How much do the electrons of Bi⁹⁺ repel?

The bismuth ion Bi⁹⁺ has 74 electrons and a fixed nucleus, with H = Σᵢ(−½∇ᵢ² − 83/rᵢ) + W (continuum, nonrelativistic, atomic units), where W sums 1/rᵢⱼ over 2701 pairs. Bound ⟨W⟩ and ⟨Σ1/rᵢ⟩ in an exact ground state, of energy E.

Bounds are rounded outwards (lower ones down, upper ones up). The gap and percentages come from the printed numbers.

The Hartree–Fock determinant [Xe] 4f¹⁴ 5d⁶ ⁵D gives E ≤ −20073. So for any number t, a lower bound L on H + tW gives, in the ground state, t⟨W⟩ ≥ L − E ≥ L + 20073. Smearing the 74 electrons to Gaussians of width s lowers their repulsion, and their difference from a screening charge (charges q shaped like exp(−r²/a²)) has a positive Coulomb energy. Dropping that square gives Onsager's inequality W ≥ Σᵢu(rᵢ) − D, with u(r) = maxₛ[Σq erf(r/√(a² + s²))/r − 1/(√(2π)s)] and D = ΣΣqq′/√(π(a² + a′²)). That leaves independent electrons, whose lowest levels we add up. At t = 0, (q, a) = (3.6, 0.025), (14.3, 0.092), (32.4, 0.28), (23.4, 0.72) gives D ≤ 7503.50 (the unrounded sum of self-energies near 207, 887, 1496, 303 and cross terms near 609, 468, 132, 1774, 520, 1107). At a few radii, with one term for each Gaussian and the smeared electron's self-energy last, adding the terms as rounded:

r | best s | u(r) | screened charge 83 − ru
0.01 | 0.013 | 138 + 173 + 130 + 37 − 31 = 447 | 78.5
0.03 | 0.018 | 100 + 166 + 130 + 37 − 22 = 411 | 70.7
0.1 | 0.037 | 35.9 + 121.0 + 124.2 + 36.4 − 10.8 = 306.7 | 52.3
0.3 | 0.087 | 12.0 + 47.6 + 92.0 + 34.4 − 4.6 = 181.4 | 28.6
1 | 0.32 | 3.60 + 14.30 + 32.37 + 21.70 − 1.25 = 70.72 | 12.3
3 | 1.2 | 1.20 + 4.76 + 10.79 + 7.78 − 0.33 = 24.20 | 10.4

Lower bounds on the filled levels of −½∇² − 83/r + u are 1s² −3011.77, 2s² −518.80, 2p⁶ −501.90, 3s² −130.46, 3p⁶ −122.00, 3d¹⁰ −105.75, 4s² −34.61, 4p⁶ −30.78, 4d¹⁰ −23.55, 4f¹⁴ −13.64, 5s² −10.58, 5p⁶ −9.17, 5d⁶ −6.71, so E ≥ −12919.76 − 7503.50 ≥ −20424. That gap, 351 or 1.7% of the upper bound's size, gets divided by t, so t can't be small, while a large t distorts the atom.

The ground state's kinetic energy is |E| (virial theorem), so rescaling it gives the sharper 2|E| − t⟨W⟩ ≤ 2√(|E||L|). As |E| − √(|E||L|) grows with |E| here, 20073 may stand for |E|. The table shows both versions.

t | L | ⟨W⟩, plain | ⟨W⟩, rescaled
−1 | −29485 | ≤ 9412 | ≤ 8511
−0.95 | −28944 | ≤ 9338 | ≤ 8486
−0.7 | −26369 | ≤ 8995 | ≤ 8382
−0.5 | −24475 | ≤ 8804 | ≤ 8368
−0.3 | −22732 | ≤ 8864 | ≤ 8588
−0.2 | −21921 | ≤ 9240 | ≤ 9037
−0.1 | −21151 | ≤ 10780 | ≤ 10640
0.07 | −19943 | ≥ 1857 | ≥ 1860
0.15 | −19424 | ≥ 4326 | ≥ 4362
0.2 | −19122 | ≥ 4755 | ≥ 4812
0.3 | −18573 | ≥ 5000 | ≥ 5097
0.5 | −17667 | ≥ 4812 | ≥ 4965
0.7 | −16925 | ≥ 4497 | ≥ 4688

At t = −0.5, with u and D multiplied by 0.5, (q, a) = (2.7, 0.021), (11.3, 0.072), (33.6, 0.2), (26.4, 0.45) gives 0.5D ≤ 4824.57 (the unrounded sum of self-energies near 69.2, 354, 1126, 309 and cross terms near 230, 255, 89.3, 1008, 369, 1016) and, per electron, the lower bounds 1s² −3195.55, 2s² −661.64, 2p⁶ −652.13, 3s² −234.49, 3p⁶ −229.16, 3d¹⁰ −218.97, 4s² −108.99, 4p⁶ −106.09, 4d¹⁰ −100.57, 4f¹⁴ −92.89, 5s² −61.69, 5p⁶ −60.15, 5d⁶ −57.28, so H + tW ≥ −19649.44 − 4824.57 ≥ −24475. Hence ⟨W⟩ ≤ 2(20073 − √(20073 × 24475))/(−0.5) ≤ 8368.

At t = 0.3, with u and D multiplied by 1.3, (q, a) = (4.5, 0.028), (16.2, 0.11), (26, 0.33), (18.3, 0.99) gives 1.3D ≤ 7314.16 (the unrounded sum of self-energies near 375, 1237, 1062, 175 and cross terms near 942, 518, 122, 1776, 437, 669) and, per electron, the lower bounds 1s² −2939.82, 2s² −471.36, 2p⁶ −450.29, 3s² −103.03, 3p⁶ −93.23, 3d¹⁰ −74.70, 4s² −19.35, 4p⁶ −15.46, 4d¹⁰ −8.42, 5s² −1.50, 5p⁶ −0.47, 20 at the edge of the continuum −0.01, so H + tW ≥ −11258.22 − 7314.16 ≥ −18573. Hence ⟨W⟩ ≥ 2(20073 − √(20073 × 18573))/0.3 ≥ 5097.

So 5097 ≤ ⟨W⟩ ≤ 8368, around the determinant's 7237. The width is 45% of that value and 9.3 times the energy gap, and rescaling removed 14% of the plain interval. The virial theorem also gives 83⟨Σ1/rᵢ⟩ = ⟨W⟩ + 2|E|, so ⟨Σ1/rᵢ⟩ is between (5097 + 40146)/83 ≥ 545 and (8368 + 40848)/83 ≤ 593. The determinant has 2 × 82.5 + 2 × 19.5 + 6 × 19.5 + 2 × 7.6 + 6 × 7.5 + 10 × 7.5 + 2 × 3.4 + 6 × 3.3 + 10 × 3.1 + 14 × 2.8 + 2 × 1.5 + 6 × 1.4 + 6 × 1.2 ≈ 572, subshell by subshell. The ratio of repulsion to nuclear attraction, ⟨W⟩/(⟨W⟩ + 2|E|), lies between 0.110 and 0.173.